Handy–Bessis bounds for a symmetric top in the potential cos θ + 12 cos³θ, with M = 1 and K = 2

A symmetric top, whose axis is at an angle θ to a field, has H = J² + V with V = cos θ + 12 cos³θ. Energies are in units of the rotational constant B, and leave out the constant (A − B)K². The angular momentum is M = 1 about the field and K = 2 about the axis, and J is not truncated. Bound the lowest level of this sector, E₀.

Bounds, including derived ones, are rounded outwards (lower ones down, upper ones up). Widths and widening factors come from the printed numbers, and keep two significant digits.

Let z = cos θ, with a prime for d/dz. The lowest state has no node, so μₜ = ∫zᵗ Gψ dz, with G = (1 − z)^(1/2) (1 + z)^(3/2), are the moments of a positive measure. For a test function Gh, (H − E)Gh = GR with
  R = (z² − 1)h″ + (6z − 2)h′ + (12z³ + z + 6 − E)h.
At E = E₀, ∫GRψ dz = 0. Taking h = zᵗ gives
  12μₜ₊₃ + μₜ₊₁ + [(t + 2)(t + 3) − E]μₜ − 2tμₜ₋₁ − t(t − 1)μₜ₋₂ = 0
With μ₀ = 1, in terms of E, μ₁ and μ₂,
  μ₃ = (−6 + E − μ₁)/12
  μ₄ = (2 − 12μ₁ + Eμ₁ − μ₂)/12
  μ₅ = (30 − E + 49μ₁ − 240μ₂ + 12Eμ₂)/144
  μ₆ = (178 − 36E + E² + 114μ₁ − 2Eμ₁ + 73μ₂)/144

Their Hankel matrix must be positive, also when weighted by 1 − z². For instance,
  μ₂μ₄ − μ₃² = (−36 + 12E − E² − 12μ₁ + 2Eμ₁ + 24μ₂ − μ₁² − 144μ₁μ₂ + 12Eμ₁μ₂ − 12μ₂²)/144 ≥ 0
Where that fails, some h has R > 0, which the integral above forbids at E₀. At E = 7,
  h = −z⁵ + 4z⁴ − 4.6z³ + 1.4z² − 5.5z + 7.6
  h′ = −5z⁴ + 16z³ − 13.8z² + 2.8z − 5.5
  h″ = −20z³ + 48z² − 27.6z + 2.8
  R = −12z⁸ + 48z⁷ − 56.2z⁶ − 28.2z⁵ + 79.4z⁴ − 25.2z³ − 7.7z² + 2.1z + 0.6
R is positive for −1 < z < 1, with minimum 0.10 at z ≈ 0.485. As h > 0 too, the local energy E + R/h exceeds E, and E₀ > 7 (Barta).
At E = 8,
  h = z − 1.3
  h′ = 1
  h″ = 0
  R = 12z⁴ − 15.6z³ + z² + 2.7z + 0.6
R is positive for −1 < z < 1, with minimum 0.24 at z ≈ −0.202. Here h < 0, so the local energy E + R/h is below E, and E₀ < 8.
At E = 7.17,
  h = z⁵ − 100z⁴ + 160z³ − 35z² + 240z − 352
  h′ = 5z⁴ − 400z³ + 480z² − 70z + 240
  h″ = 20z³ − 1200z² + 960z − 70
  R = 12z⁸ − 1200z⁷ + 1921z⁶ − 471.17z⁵ − 453z⁴ + 173.8z³ + 30.95z² − 12.8z + 1.84
R is positive for −1 < z < 1, with minimum 0.94 at z ≈ 0.132. Here h < 0, so the local energy E + R/h is below E, and E₀ < 7.17.
The table has the best bounds found as more moments are used, each with an exactly checked h. Diagonalization guides the search for E. The interval's width is relative to the first excitation energy in this sector, E₁ − E₀ ≈ 6.36.

moments up to | matrix size | E₀ | width | seconds
z⁴ | 3 | [−3.4, 7.8] | 1.8 | 0.04
z⁶ | 4 | [5.2, 7.47] | 0.36 | 0.03
z⁸ | 5 | [7.03, 7.159] | 0.020 | 0.04
z¹⁰ | 6 | [7.1363, 7.1422] | 9.3×10⁻⁴ | 0.05
z¹² | 7 | [7.14041, 7.14106] | 1.0×10⁻⁴ | 0.06
z¹⁴ | 8 | [7.140846, 7.140864] | 2.8×10⁻⁶ | 0.07
z¹⁶ | 9 | [7.14085804, 7.14085873] | 1.1×10⁻⁷ | 0.08

With moments up to z⁸: leaving out the matrix weighted by 1 − z² widens the interval to [−67.9, 7.171], by a factor of 580.

Perturbation theory about the free top multiplies its lowest state by 1 + h₁ + h₂ + …, with
  h₁ = (−34z − 9z² − 21z³)/42
  h₂ = (3185180z + 8516820z² + 3136000z³ + 7738815z⁴ + 1492344z⁵ + 1852200z⁶)/20374200
Its partial sums, of the terms as rounded, compare with the best bounds on E₀ as follows.

order | energy term | sum | (sum − nearer bound)/(E₁ − E₀)
0 and 1 | 169/21 ≈ 8.04762 | 8.04762 | 0.14
2 | ≈ −1.14871 | 6.89891 | −0.038
3 | ≈ 0.26938 | 7.16829 | 0.0043
4 | ≈ 0.01226 | 7.18055 | 0.0062
5 | ≈ −0.06017 | 7.12038 | −0.0032
6 | ≈ 0.01833 | 7.13871 | −3.4×10⁻⁴

Let E* be the lowest level for M = 2. With test functions (1 + z)² h,
  R = (z² − 1)h″ + (6z − 4)h′ + (12z³ + z + 6 − E)h
  12μₜ₊₃ + μₜ₊₁ + [(t + 2)(t + 3) − E]μₜ − 4tμₜ₋₁ − t(t − 1)μₜ₋₂ = 0
  μ₃ = (−6 + E − μ₁)/12
  μ₄ = (4 − 12μ₁ + Eμ₁ − μ₂)/12
  μ₅ = (30 − E + 97μ₁ − 240μ₂ + 12Eμ₂)/144
At E = 9.5,
  h = −z⁵ + 4z⁴ − 3.6z³ + 1.3z² − 7.4z + 7.68
  h′ = −5z⁴ + 16z³ − 10.8z² + 2.6z − 7.4
  h″ = −20z³ + 48z² − 21.6z + 2.6
  R = −12z⁸ + 48z⁷ − 44.2z⁶ − 26.9z⁵ + 57.6z⁴ − 24.34z³ + 1.45z² + 0.38z + 0.12
R is positive for −1 < z < 1, with minimum 0.024 at z ≈ 0.466. Also h > 0, so E* > 9.5.
At E = 10,
  h = −z³ + 20z − 20.6
  h′ = −3z² + 20
  h″ = −6z
  R = −12z⁶ + 239z⁴ − 267.2z³ + 32z² + 25.4z + 2.4
R is positive for −1 < z < 1, with minimum 0.099 at z ≈ 0.724. Here h < 0, so the local energy E + R/h is below E, and E* < 10.
Moments up to z¹⁶ put E* in [9.54627960, 9.54628020], and E* − E₀ in [2.40542087, 2.40542216].